Cutting fluorenone into fragments: lower bounds in the Hubbard model

The molecule is C₁₃H₈O, with the SMILES O=C1c2ccccc2-c2ccccc21. Its 14 heavy atoms, numbered in that order, have one π orbital each, and the 16 bonds are 1–2–…–14, 2–14, 3–8 and 9–14. The Hamiltonian is H = −t Σ hᵢⱼ + Σ εᵢnᵢ + U Σ nᵢ↑nᵢ↓, where hᵢⱼ = Σσ (c†ᵢσ cⱼσ + h.c.) hops along a bond. Here t = 1 and U = 12, so energies are in units of t. The site energy εᵢ is −1 on oxygen 1, and 0 elsewhere.

We bound E₀, the lowest energy of this finite lattice model with 14 π electrons, using interacting pieces of at most six atoms.

Bounds are rounded outwards (lower ones down, upper ones up). Gaps and percentages come from the printed numbers.

From above, the best determinant found, which breaks spin symmetry with |n↑ − n↓| up to 0.99, gives −3.483 and a matrix-product state of bond dimension 200 gives E₀ ≤ −4.462, with a hopping energy of −6.77. For a lower bound, put xᵢ = nᵢ − 1 and qᵢ = xᵢ²/2. Since Σxᵢ = 0, the on-site terms equal 12Σqᵢ − x₁ − 1, and any multiple μΣxᵢ can be subtracted. If H is cut into pieces, E₀ is at least the sum of their lowest eigenvalues, each taken over all electron numbers N and spins S (Anderson's bound).

Start with the pentagons and hexagons with linking pieces. A linking piece is a bond that those rings miss, with its neighbours if that makes at most six. Each term is shared equally among those of the four pieces that contain it. Here μ = 0, which leaves a constant of −1. Like pieces share a row.

piece | how many | N, S | energy ≥
−h₁₂ − (1/2)(h₂₃ + h₂,₁₄) + 12q₁ + 6q₂ + 4(q₃ + q₁₄) − x₁ | 1 | 4, 1 | −0.57159
−(1/2)(h₂₃ + h₂,₁₄ + h₃₈ + h₉,₁₄) − h₈₉ + 6(q₂ + q₈ + q₉) + 4(q₃ + q₁₄) | 1 | 5, 1/2 | −1.00462
−(h₃₄ + h₄₅ + h₅₆ + h₆₇ + h₇₈) − (1/2)h₃₈ + 4q₃ + 12(q₄ + q₅ + q₆ + q₇) + 6q₈ | 2 | 6, 0 | −1.52883

So E₀ ≥ −1 − 0.57159 − 1.00462 − 2×1.52883 = −5.63387. The pieces' ground states disagree: ⟨h₂₃⟩ is 0.37 in {1, 2, 3, 14} but 0.56 in {2, 3, 8, 9, 14} (the symmetry-averaged trial state has 0.28), and ⟨q₃⟩ is 0.009 in {1, 2, 3, 14} but 0.032 in {3, 4, 5, 6, 7, 8} (the trial state has 0.023). Moving a little of a term to the piece where it contributes the higher energy raises the sum.

The next table tunes the shares, then adds a free-electron piece that spans the whole graph (its minimum is −Σ|one-electron levels|), and then lets overlapping pieces trade terms Sᵢ·Sⱼ, xᵢxⱼ and longer hops that cancel in the sum. Each entry has its own tuned μ. A piece that lies inside a larger one is dropped.

pieces | how many | atoms in each | equal | tuned | free piece | trades | gap/hopping energy | seconds
bonds | 16 | 2 | −12.057 | −11.803 | −11.660 | −11.660 | 106% | 1.4
stars (an atom and its neighbours) | 13 | 3–4 | −6.863 | −5.301 | −5.301 | −5.285 | 12% | 3.6
connected triples | 23 | 3 | −7.568 | −6.249 | −6.249 | −6.204 | 26% | 6.8
pentagons and hexagons with linking pieces | 4 | 4–6 | −5.634 | −5.430 | −5.430 | −5.381 | 14% | 7.0
connected sets of four | 39 | 4 | −7.333 | −5.103 | −5.103 | −4.964 | 7.4% | 40
bonds with all their neighbours | 15 | 4–6 | −6.512 | −4.908 | −4.908 | −4.749 | 4.2% | 42

For the bonds with all their neighbours, the three steps remove 78%, 0% and 8% of the equal shares' gap. The stars end above the pentagons and hexagons with linking pieces, although the latter have up to six atoms.

Here is a whole certificate on the bonds with all their neighbours, with the shares from the column “tuned” rounded. Here μ = −0.14, which leaves a constant of −1. Copies are images under the symmetry (3↔14, 4↔13, 5↔12, 6↔11, 7↔10, 8↔9). A piece's slack is its mean in the symmetry-averaged trial state less its bound.

piece | copies | N, S | energy ≥ | slack
−0.5h₁₂ − 0.46h₂₃ − 0.26h₂,₁₄ − 0.19h₃₄ − 0.17h₃₈ + 6q₁ + 5.87q₂ + 4.36q₃ + 0.3q₄ + 0.11q₈ − 0.04q₁₄ − 0.43x₁ + 0.01x₃ | 2 | 6, 0 | −0.368 | 0.036
−0.17h₂₃ − 0.44h₃₄ − 0.19h₃₈ − 0.25h₄₅ + 0.12q₂ + 4.36q₃ + 5.67q₄ + 0.18q₅ + 0.16q₈ + 0.06x₂ + 0.05(x₃ + x₄ + x₅ + x₈) | 2 | 4, 0 | −0.260 | 0.038
−0.11h₂₃ − 0.14(h₃₄ + h₈₉) − 0.29h₃₈ − 0.15h₇₈ + 0.01q₂ + 3.08q₃ + 0.26q₄ + 0.28q₇ + 3.27q₈ + 0.07q₉ + 0.01(x₂ + x₄ + x₇ + x₈ + x₉) + 0.02x₃ | 2 | 6, 0 | −0.197 | 0.035
−0.23h₃₄ − 0.5h₄₅ − 0.26h₅₆ − 0.06q₃ + 5.67q₄ + 5.84q₅ + 0.33q₆ + 0.01x₅ | 2 | 4, 0 | −0.252 | 0.022
−0.21(h₃₈ + h₈₉) − 0.25h₆₇ − 0.47h₇₈ + 0.24q₃ + 0.16q₆ + 5.81q₇ + 4.84q₈ + 0.14q₉ + 0.03(x₃ + x₆ + x₇ + x₉) + 0.02x₈ | 2 | 5, 1/2 | −0.278 | 0.039
−0.14(h₃₈ + h₉,₁₄) − 0.16(h₇₈ + h₉,₁₀) − 0.3h₈₉ + 0.06(q₃ + q₁₄) + 0.3(q₇ + q₁₀) + 3.47(q₈ + q₉) + 0.03(x₃ + x₁₄) + 0.02(x₇ + x₈ + x₉ + x₁₀) | 1 | 6, 0 | −0.210 | 0.041
−0.25h₄₅ − 0.48h₅₆ − 0.26h₆₇ + 0.1q₄ + 5.66q₅ + 5.74q₆ + 0.2q₇ + 0.08(x₄ + x₅ + x₇) + 0.09x₆ | 2 | 4, 0 | −0.254 | 0.021
−0.26h₅₆ − 0.49h₆₇ − 0.22h₇₈ + 0.32q₅ + 5.77q₆ + 5.41q₇ − 0.06q₈ + 0.02x₆ | 2 | 3, 1/2 | −0.249 | 0.021

So E₀ ≥ −1 − 2×0.368 − 2×0.260 − 2×0.197 − 2×0.252 − 2×0.278 − 0.210 − 2×0.254 − 2×0.249 = −4.926. The slacks of all copies add up to 0.465, which is this certificate's gap up to rounding, and 17% of that lies in the piece on {3, 6, 7, 8, 9} and its image. The best entry in the table of all the cuts gives −4.749 ≤ E₀ ≤ −4.462.